Zero-point isotope shift between ²⁸Si⁸⁰Se and ²⁹Si⁸⁰Se

The ¹Σ⁺ state of ²⁸Si⁸⁰Se, not rotating, is modelled in cm⁻¹ on the whole line by

H = −1.83036 d²/dx² + V, V = 45250y² + 1600y³ + 1500y⁴ − 900y⁵, y = 1 − e⁻ˣ < 1.

Here x = 1.5(r − 2.082) for a bond length r in Å, and the reduced mass 20.7225 u gives the kinetic coefficient K = 1.83036. V was fitted to CCSD(T)/def2-TZVPP energies from 1.87 to 2.36 Å (rms error 1 cm⁻¹ about its unrounded minimum) and made to keep a single well outside that range; the rounded numbers define H.

For ²⁹Si⁸⁰Se (reduced mass 21.2658 u) V is the same and K = 1.7836. With E(K) the lowest eigenvalue, bound Δ = E(1.83036) − E(1.7836), and the rms spread of r in ²⁸Si⁸⁰Se. All claims are about this model, not about experiment.

Bounds, including derived ones and any figure marked "at least", are rounded outwards (lower ones down, upper ones up). Percentages of Δ come from the printed bounds, and ⟨V⟩ is the printed upper bound less the kinetic energy.

Sturm's theorem gives V ≥ 44926(y + 9×10⁻⁵)² − 0.05, a Morse curve, so at each K used below

E(K) ≥ 1.00009√(44926K) − K/4 − 0.05.

This is 286.27 for ²⁸Si⁸⁰Se and 282.60 for ²⁹Si⁸⁰Se. The state exp(−px − be⁻ˣ) has kinetic energy Kp/2. For ²⁸Si⁸⁰Se, p = 156.83 and b = 157.3 give 143.527679 and ⟨V⟩ ≈ 143.866461, so E ≤ 287.394140, with energy variance 0.4881. For ²⁹Si⁸⁰Se, p = 158.83 and b = 159.3 give 141.644594 and ⟨V⟩ ≈ 142.059817, so E ≤ 283.704411, with energy variance 0.4572. From V ≥ 44900y², the next levels are at least 855.9 and 844.9. Temple's inequality subtracts 0.4881/568.51 and 0.4572/561.20, leaving the lower bounds 287.393280 and 283.703595.

Subtracting gives 2.5 ≤ Δ ≤ 4.8 with the Morse bound. But H is linear in K, so E(K) is concave, and the slope Δ/0.04676 lies between those of chords reaching a distance h further out on either side, to fictitious masses. Errors in E are then multiplied by 0.04676/h, while curvature costs more as h grows. With h = 0.3, the Morse formula gives E(2.13036) ≥ 308.81 and E(1.4836) ≥ 257.77, so

(308.81 − 287.39414)/0.3 ≤ Δ/0.04676 ≤ (283.704411 − 257.77)/0.3, or 3.33 ≤ Δ ≤ 4.05.

The table repeats this with three grades of bound on E, each also calculated at the fictitious masses. The last multiplies the trial state by a sextic in y (6 ms per mass), which gives [287.3938366, 287.3938367] and [283.7041197, 283.7041198] for the two real ones.

Δ from | Morse | Temple | Temple, 7 functions
subtraction | [2.5, 4.8] | [3.6888, 3.6906] | [3.6897168, 3.6897170]
h = 0.9 | [3.2, 4.5] | [3.2, 4.4] | [3.2, 4.4]
h = 0.3 | [3.33, 4.05] | [3.52, 3.89] | [3.52, 3.89]
h = 0.07 | [2.8, 4.5] | [3.63, 3.76] | [3.63, 3.76]
h = 0.02 | [1.0, 6.3] | [3.653, 3.727] | [3.655, 3.725]
h = 0.004 | [−10, 17] | [3.653, 3.726] | [3.663, 3.716]

With the Morse bound, chords at h = 0.3 narrow the width from 62% of Δ to 20%. With Temple's, subtraction (0.049% of Δ) beats the best chords (2.0%, at h = 0.004). With 7 functions, subtraction (5.4×10⁻⁶% of Δ) beats the best chords (1.4%, at h = 0.004). The table's best ends give 3.6897168 ≤ Δ ≤ 3.6897170 cm⁻¹. The harmonic rule √45250·(√1.83036 − √1.7836) = 3.69987 is too high by at least 0.010; less the Morse term 0.04676/4 it is 3.68818, too low by at least 0.0015.

The slope dE/dK is ⟨−d²/dx²⟩. Chords to K = 1.83036 ± 0.002, with 11 functions, put it between 78.377 and 78.421, so Heisenberg's inequality gives Var x ≥ 1/(4·78.421). In the other direction, the sum rule Σₙ(Eₙ − E₀)|x₀ₙ|² = 1.83036 gives Var x ≤ 1.83036/(E₁ − E₀). From V ≥ 45000(y + 0.0004)² − 2, E₂ ≥ 1422, and Lehmann's method with 10 functions proves E₁ − E₀ ≥ 572.286. Dividing by the scale 1.5 Å⁻¹, the rms spread of r in ²⁸Si⁸⁰Se lies in [3.7641, 3.7703] pm. A grid solution has 3.7674 pm, with 0.30% of the sum rule beyond n = 1 (both uncertified). The harmonic value 3.75944 pm is too low by at least 0.0046 pm.

Gaps and ratios use the printed bounds unless stated. Intermediate decimals and uncertified values are each rounded from full precision.